Sobolev-type inequalities for a linear-plus-cubic potential in three dimensions

(a) A particle in three dimensions has H = −∇² + V with V = 4r³ + r (ħ²/2m = 1). E₀ is its lowest energy with angular momentum ℓ = 3. Bound E₀ from below by integrals over the classically allowed region.
(b) As in (a), with V = 9r³ + r.

Bounds are rounded outwards (lower ones down, upper ones up), and integrals are rounded up. Gaps and percentages come from the rounded numbers as printed.

(a) Writing ψ = r³Yf(r), with Y a spherical harmonic, makes f a radial function in 9 dimensions, with ∇²f = f″ + 8f′/r and weight r⁸.

On the line, a well −v binds with energy at most κ², where κ^(2p − 1) = Cₚ∫vᵖ, C₁ = 1/2, C₂ = 3/16 and C₃ = 5/36 (Keller's sharp form of Sobolev's inequality). In the variable ln r, H ≥ μ says that the well r²(μ − V) binds with κ ≤ 7/2. V increases, so for μ = V(R) it is enough that Cₚ∫r^(2p − 1)(μ − V)ᵖ dr over (0, R) is at most (7/2)^(2p − 1).

With r = Rs, μ − V = a(1 − s³) + b(1 − s), where a = 4R³ and b = R. Let Iₚ = ∫r^(2p − 1)(μ − V)ᵖ over (0, R).

I₁ = R²(3a/10 + b/6) = 6R⁵/5 + R³/6. At R = 1.4, with each term rounded up, that is at most 6.454 + 0.458 = 6.912, within the allowed 7, so E₀ ≥ 4·1.4³ + 1.4 = 1547/125 > 12.37.

I₂ = R⁴(9a²/140 + 9ab/140 + b²/60) = 36R¹⁰/35 + 9R⁸/35 + R⁶/60. At R = 1.7, with each term rounded up, that is at most 207.4 + 18 + 0.5 = 225.9, within the allowed 686/3, so E₀ ≥ 4·1.7³ + 1.7 = 2669/125 > 21.35.

I₃ = R⁶(a³/60 + 131a²b/5460 + 109ab²/9240 + b³/504) = 16R¹⁵/15 + 524R¹³/1365 + 109R¹¹/2310 + R⁹/504. At R = 1.71, with each term rounded up, that is at most 3335 + 411 + 18 + 1 = 3765, within the allowed 151263/40, so E₀ ≥ 4·1.71³ + 1.71 > 21.71.

Upper bound. The mean energy of any trial state is at least E₀. The state f = e^(−a²r²/2) has ⟨rⁿ⁺²⟩/⟨rⁿ⟩ = (n + 9)/(2a²) and ⟨r⟩ = 128/(35√π·a), and kinetic energy 9a²/2. So ⟨H⟩ = 9a²/2 + 512/(7√π·a³) + 128/(35√π·a), which has a minimum near a = 1.71, and a = 17/10 gives E₀ ≤ 2601/200 + 512000/(34391√π) + 256/(119√π) < 22.62.

So 21.71 ≤ E₀ ≤ 22.62, a gap of 4.0% of the height above the bottom of the well. Numerically (uncertified) E₀ ≈ 22.590. On the same scale the lower bounds 12.37, 21.35 and 21.71 miss it by 45%, 5.5% and 3.9%, and the upper by 0.13%.

(b) With r = Rs, μ − V = a(1 − s³) + b(1 − s), where a = 9R³ and b = R.

I₁ = R²(3a/10 + b/6) = 27R⁵/10 + R³/6. At R = 1.19, with each term rounded up, that is at most 6.444 + 0.281 = 6.725, within the allowed 7, so E₀ ≥ 9·1.19³ + 1.19 > 16.35.

I₂ = R⁴(9a²/140 + 9ab/140 + b²/60) = 729R¹⁰/140 + 81R⁸/140 + R⁶/60. At R = 1.45, with each term rounded up, that is at most 214 + 11.4 + 0.2 = 225.6, within the allowed 686/3, so E₀ ≥ 9·1.45³ + 1.45 = 231101/8000 > 28.88.

I₃ = R⁶(a³/60 + 131a²b/5460 + 109ab²/9240 + b³/504) = 243R¹⁵/20 + 3537R¹³/1820 + 327R¹¹/3080 + R⁹/504. At R = 1.455, with each term rounded up, that is at most 3370 + 255 + 7 + 1 = 3633, within the allowed 151263/40, so E₀ ≥ 9·1.455³ + 1.455 > 29.17.

Upper bound. The state f = e^(−a²r²/2) has ⟨rⁿ⁺²⟩/⟨rⁿ⟩ = (n + 9)/(2a²) and ⟨r⟩ = 128/(35√π·a), and kinetic energy 9a²/2. So ⟨H⟩ = 9a²/2 + 1152/(7√π·a³) + 128/(35√π·a), which has a minimum near a = 2.00, and a = 2 gives E₀ ≤ 18 + 144/(7√π) + 64/(35√π) = 18 + 112/(5√π) < 30.64.

So 29.17 ≤ E₀ ≤ 30.64, a gap of 4.8% of the height above the bottom of the well. Numerically (uncertified) E₀ ≈ 30.597. On the same scale the lower bounds 16.35, 28.88 and 29.17 miss it by 47%, 5.6% and 4.7%, and the upper by 0.14%.